Dicke model of 2 + 5 qubits

Qubits with Pauli matrices X, Y, Z form groups of N = 2 and 5, and Σₛ sums over group s. They couple to an untruncated mode through q = a + a† and yₛ = ΣₛXᵢ/√Nₛ. In units of a's quantum,
H = a†a + 0.5Σ₁Zᵢ + 0.75Σ₂Zᵢ + 0.4qy₁ + 0.5qy₂.
Enclose the ground energy E over all spin sectors, and ⟨q²⟩.

Bounds are rounded outwards (lower ones down, upper ones up), and product states' energies are rounded up. Gaps come from the printed numbers.

With |A|² = A†A, a†a = |a − a†|²/4 + q²/4 − 1/2, so the commuting coordinates x = (q, y₁, y₂) have the potential xᵀKx/4, with K = [1, 0.8, 1; 0.8, 0, 0; 1, 0, 0]. The qubits' splittings are Δ = 1, 1.5. If each group were an oscillator (Holstein–Primakoff), the squared frequencies would be the eigenvalues of diag(1, 1, 1.5)(K + diag(0, 1, 1.5)), so z³ − 4.25z² + 3.36z + 0.69 = 0 and z ≈ −0.168, 1.33, 3.09. A negative root means that ⟨X⟩ = 0 is unstable at large N, so there is no estimate. A product state with ⟨X⟩ = 0.746, 0.509, and each mode in its best Gaussian state, gives E ≤ −4.876. Ritz's method on 558 permutation-symmetric states about ⟨X⟩ = 0 gives E ≤ −5.083, a gain of C ≈ 0.207.

From below, subtract |A|²/4 for one operator A on each mode and each qubit, as if the ground state were a Gaussian in x.
For a: A = (a − a†) + 0.74q + 0.62y₁ + 0.53y₂. Its commutator leaves (0.74 − 1)/2 = −0.13.
For a qubit of group 1: A = −icY + 1.25(X − y₁/√2) + (0.4q + 1.06y₁ − 0.11y₂)/√2. Its own X has the weight 1.25 + (1.06 − 1.25)/2 = 1.155, so c = 1/1.155 ≈ 0.86580 makes the commutator supply 0.5Z. In the sum over the group, Σ(X − y/√N)² = N − y² and its cross terms cancel, so the group costs 2(c² + 1.25²)/4 ≤ 1.157.
For a qubit of group 2: A = −icY + 1.34(X − y₂/√5) + (0.53q − 0.17y₁ + 1.21y₂)/√5. Its own X has the weight 1.34 + (1.21 − 1.34)/5 = 1.314, so c = 1.5/1.314 ≈ 1.1416, and the cost is 5(c² + 1.34²)/4 ≤ 3.874.
Let W's rows be the linear forms in x that end each A. What is left of K is
K + diag(0, 1.25², 1.34²) − WᵀW = [0.0115, 0.0073, 0.0105; 0.0073, 0.0256, −0.0063; 0.0105, −0.0063, 0.0385].
That is positive semidefinite, with the nonzero pivots 0.012, 0.021, 0.021, so E ≥ −0.13 − 1.157 − 3.874 = −5.161.

With more digits, and with parts of W left out:
restriction | lower bound | gap/C | time
no x in the mode's A (adiabatic) | −5.377 | 1.4 | 10 ms
W diagonal | −6.240 | 5.6 | 9 ms
no q in the qubits' A | −5.370 | 1.4 | 10 ms
no y in the mode's A | −5.320 | 1.1 | 10 ms
no restriction | −5.141 | 0.28 | 10 ms

Re-optimized squares give H + 0.05q² ≥ −4.97 and H − 0.05q² ≥ −5.497. Subtracting E ≤ −5.083 and dividing shows 2.26 ≤ ⟨q²⟩ ≤ 8.28 in the ground state, where a's vacuum has 1.

With one thing changed, and C taken afresh in each row:
change | product state's ⟨X⟩ | its energy | oscillator estimate | E | gap/C
mode–qubit couplings × 0.25 | 0, 0 | −4.750000 | −4.761547 | [−4.761519, −4.761506] | 0.0011
× 0.5 | 0, 0 | −4.75000 | −4.80054 | [−4.79988, −4.79960] | 0.0056
× 0.75 | 0, 0 | −4.7500 | −4.8925 | [−4.8842, −4.8807] | 0.027
× 1.5 | 0.97, 0.902 | −7.317 | unstable | [−7.509, −7.349] | 5.0
× 2 | 0.991, 0.969 | −11.870 | unstable | [−12.001, −11.881] | 11
each N × 4 | 0.746, 0.509 | −19.504 | unstable | [−19.784, −19.644] | 1.0
each N × 20 | 0.746, 0.509 | −97.521 | unstable | [−97.804, −97.646] | 1.3